A random-field ferromagnet on the square lattice, repeating every 20 sites

The infinite square lattice consists of the integer points (x, y), with metric R² = x² + y². Spins σ = ±1 have H = −Σ J σσ′ − Σ η σ, with bonds on the pairs at R² = 1. The couplings have periods (5,0) and (0,4). Counting x from 0 along each row, the rows y = 0 to 3 of a cell are abcde, fghij, klmno, pqrst. Two letters name a bond, which may cross into the next cell. Unless listed, J = 1 and η = 0.

Sample 1: η = 1 on i; η = −2 on a; η = 2 on n, s; η = −3 on o; η = 3 on e, k, r; η = −4 on c, d, h, j.
Sample 2: η = −1 on f; η = 1 on j, l; η = −2 on b; η = 3 on p; η = −4 on i; η = 4 on h.
Sample 3: η = −1 on e; η = −2 on n; η = −3 on k; η = 3 on g, q; η = −4 on l; η = 4 on p.
Sample 4: η = −1 on t; η = 1 on i, m; η = −2 on c; η = 2 on f, r; η = −3 on d, l, n; η = −4 on b; η = 4 on a, g, k, o, p.

Bound each sample's ground-state energy per cell, E₀, over all configurations of the infinite lattice.

Per cell, E = −S + 2W, where S is the sum of the strengths |J| and |η|, and W is that sum over the broken (positive) terms. A path of bonds between opposite fields, written [a…b], must break a bond or an end's field. If such paths are weighted so that those through each term add to at most its strength, their total weight is at most W. Those tried here repeat no letter and have at most 6 terms.

Sample 1 has S = 75. Its shortest candidates have 3 terms ([ae], [cr], [de], [di], [ds], [ej], [hi], [ij], [ko], [no]), and the best weights give W ≥ 8. Breaking ae, cr, de, ds, ej, ko, no, i in every cell (a single letter is a field) would pay for these, but gives [afk] no break. Allowing up to 4, 5 terms (35, 96 candidates) gives 13, 14.
The certificate puts weight 1 on [ae], [cr], [di], [ds], [de], [ej], [ko], [no], [apk], [hmr], [jfk], [jin], [ots], [cbqr]. So E₀ ≥ −75 + 2·14 = −47.
Setting σ = −1 on the whole cell breaks e, i, k, n, r, s, so W = 14 and E₀ = −47. The shortest paths proved 57% of W. A ground state can break terms with spare strength only at zero density, and here these are ab, af, bg, cd, ch, et, fg, gh, gl, hi, jo, kl, lm, lq, mn, ns, pq, pt, rs, c, d, h, j.

Sample 2 has S = 56. Its shortest candidates have 3 terms ([fj], [hi], [ij]), and the best weights give W ≥ 2. Breaking hi, j in every cell would pay for these, but gives [bgl] no break. Allowing up to 4, 5 terms (14, 27 candidates) gives 5, 7.
The certificate puts weight 1 on [hi], [ij], [bqp], [bap], [fkp], [hcdi], [inml]. So E₀ ≥ −56 + 2·7 = −42.
Setting σ = +1 on the whole cell breaks b, f, i, so W = 7 and E₀ = −42. The shortest paths proved 29% of W.

Sample 3 has S = 60. Its shortest candidates have 3 terms ([gl], [kp], [lq]), and the best weights give W ≥ 3. Breaking gl, kp, lq in every cell would pay for these, but gives [etp] no break. Allowing up to 4, 5, 6 terms (11, 35, 87 candidates) gives 5, 8, 9.
The certificate puts weight 1 on [gl], [kp], [lq], [eap], [ghml], [nstp], [nmrq], [gfjok], [kfabq]. So E₀ ≥ −60 + 2·9 = −42.
Setting σ = +1 only on p, q breaks ap, bq, kp, lq, pt, qr, g, so W = 9 and E₀ = −42. The shortest paths proved 33% of W. Strength is spare on bc, bg, cd, ch, cr, de, di, ds, ej, et, hi, ij, in, kl, no, ot, pq, rs, l, p.

Sample 4 has S = 82. Its shortest candidates have 3 terms ([ab], [bg], [cr], [di], [gl], [in], [kl], [lm], [mn], [no], [ot], [pt]), and the best weights give W ≥ 9. Breaking ab, bg, cr, gl, kl, no, i, m, t in every cell would pay for these, but gives [aed] no break. Allowing up to 4, 5 terms (43, 153 candidates) gives 13, 15.
The certificate puts weight 1 on [ab], [bg], [cr], [di], [gl], [kl], [lm], [no], [ot], [aed], [bqp], [chg], [dsr], [nstp], [nijo]. So E₀ ≥ −82 + 2·15 = −52.
Setting σ = +1 only on a, e, f, g, j, k, o, p, t breaks ab, bg, de, gh, gl, ij, kl, no, pq, st, i, m, r, t, so W = 15 and E₀ = −52. The shortest paths proved 60% of W. Strength is spare on af, ap, bc, cd, ej, et, fg, fj, fk, hi, hm, ko, kp, lq, mn, mr, qr, a, b, f, g, k, o, p.

All this took 2 s.